A particle in a decomino

· · A · · · ·
· B C D E F G
H I J · · · ·

A to J are unit squares. Bound the lowest eigenvalue λ of the continuum −∇² in the lettered region, with ψ = 0 on its walls. Which shared edges matter most to the lower bound?

Bounds are rounded outwards (lower ones down, upper ones up). Gaps, losses and percentages come from the printed bounds.

Enlarging the region lowers λ, so the enclosing 7×3 box gives λ ≥ π²(1/49 + 1/9) ≥ 1.298. Rounding it into a disc of the same area 10 also lowers it (Faber–Krahn), so λ ≥ 2.4048²π/10 ≥ 1.816. Along a wall-to-wall chord of length ℓ, the kinetic energy is at least π²/ℓ² per unit probability. Summed over the axis-parallel chords through a point, 1/ℓ² is 1/36 + 1/9 = 5/36 in C; 1/9 + 1/9 = 2/9 in J; 1/36 + 1/4 = 5/18 in B; 1/9 + 1/4 = 13/36 in I; 1/36 + 1 = 37/36 in D, E, F and G; 1/9 + 1 = 10/9 in A and H. So λ ≥ 5π²/36 ≥ 1.370.

The inscribed 2×2 rectangle BCIJ gives λ ≤ π²/2 ≤ 4.935. A better trial state mixes the normalized ground states of four rectangles, each extended by zero: u₁ on BCIJ (2×2, level 4.935), u₂ on BCDEFG (6×1, level 10.15), u₃ on ACJ (1×3, level 10.97) and u₄ on HIJ (3×1, level 10.97). Where they overlap, (∫uᵢuⱼ, ∫∇uᵢ·∇uⱼ) is (0.214, 0.590) for u₁u₂; (0.486, 1.74) for u₁u₃ and u₁u₄; (0.261, 0.359) for u₂u₃; (0.128, 0.282) for u₃u₄. These are rounded to the safe side, and ψ = 10u₁ + u₂ + u₃ + u₄ has ∫ψ² ≥ 127.498 and ∫|∇ψ|² ≤ 608.272, so λ ≤ 4.771.

Hersch's method gives each shared edge its own number p, and adds p∫ψ² over that edge to the energy on one side and −p∫ψ² on the other, which changes nothing in total. Each square then separates into intervals with these Robin coefficients at their ends (∞ at walls), and λ is at least the lowest square's level. The table gives each interval's two coefficients and its ground state, with rounded constants and coordinates measured within the square, and adds up the exact levels, each rounded down.

square | x ends: ground state | y ends: ground state | level ≥
A | (∞, ∞): sin(πx) | (−2.5, ∞): sinh(2.46(1−y)) | 9.86 − 6.08 = 3.78
B | (∞, −0.4): sin(1.26x) | (−0.1, ∞): sin(1.50(1−y)) | 1.59 + 2.26 = 3.85
C | (0.4, 2.4): sin(1.35(1−x) + 0.51) | (0.5, 2.5): sin(1.40(1−y) + 0.51) | 1.81 + 1.96 = 3.77
D | (−2.4, 2.4): exp(−2.4x) | (∞, ∞): sin(πy) | −5.76 + 9.86 = 4.10
E | (−2.4, 2.4): exp(−2.4x) | (∞, ∞): sin(πy) | −5.76 + 9.86 = 4.10
F | (−2.4, 2.5): sinh(2.40(1−x) + 1.9) | (∞, ∞): sin(πy) | −5.76 + 9.86 = 4.10
G | (−2.5, ∞): sinh(2.46(1−x)) | (∞, ∞): sin(πy) | −6.08 + 9.86 = 3.78
H | (∞, −2.5): sinh(2.46x) | (∞, ∞): sin(πy) | −6.08 + 9.86 = 3.78
I | (2.5, −0.1): sin(1.07x + 0.41) | (∞, 0.1): sin(1.63y) | 1.15 + 2.66 = 3.81
J | (0.1, ∞): sin(1.63(1−x)) | (∞, −0.5): sin(1.17y) | 2.66 + 1.35 = 4.01

Hence λ ≥ 3.77, set by C. Subdividing tightens this. Each row below uses the optimal p on its grid for the lower bound, and Rayleigh–Ritz with piecewise biquadratic functions for the upper one. Graded parts grow as 1:3:5:… from both ends.

parts per side | numbers p | functions | lower | upper | gap/upper | time
1 | 10 | 21 | 3.85 | 4.29 | 10% | 5 ms
2 equal | 60 | 121 | 3.96 | 4.23 | 6.4% | 10 ms
4 equal | 280 | 561 | 4.07 | 4.21 | 3.3% | 20 ms
8 equal | 1200 | 2401 | 4.136 | 4.194 | 1.4% | 80 ms
8 graded | 1200 | 2401 | 4.161 | 4.189 | 0.67% | 80 ms
16 graded | 4960 | 9921 | 4.1800 | 4.1880 | 0.19% | 0.4 s

The certificate's 3.77 closes 82% of the gap between Faber–Krahn's 1.816 and the upper bound 4.1880.

The undivided squares give 3.853 with optimal p. Here one edge at a time is held at p = 0, a plain Neumann cut, and the others are re-optimized.

edge | size of its best p | λ ≥ | loss
A–C | 2.49 | 3.114 | 0.739
C–D | 2.45 | 3.143 | 0.710
H–I | 2.49 | 3.515 | 0.338
C–J | 0.55 | 3.648 | 0.205
B–C | 0.40 | 3.719 | 0.134
B–I | 0.10 | 3.845 | 0.008
D–E | 2.45 | 3.849 | 0.004
I–J | 0.08 | 3.850 | 0.003
E–F | 2.45 | 3.853 | <0.001
F–G | 2.49 | 3.853 | <0.001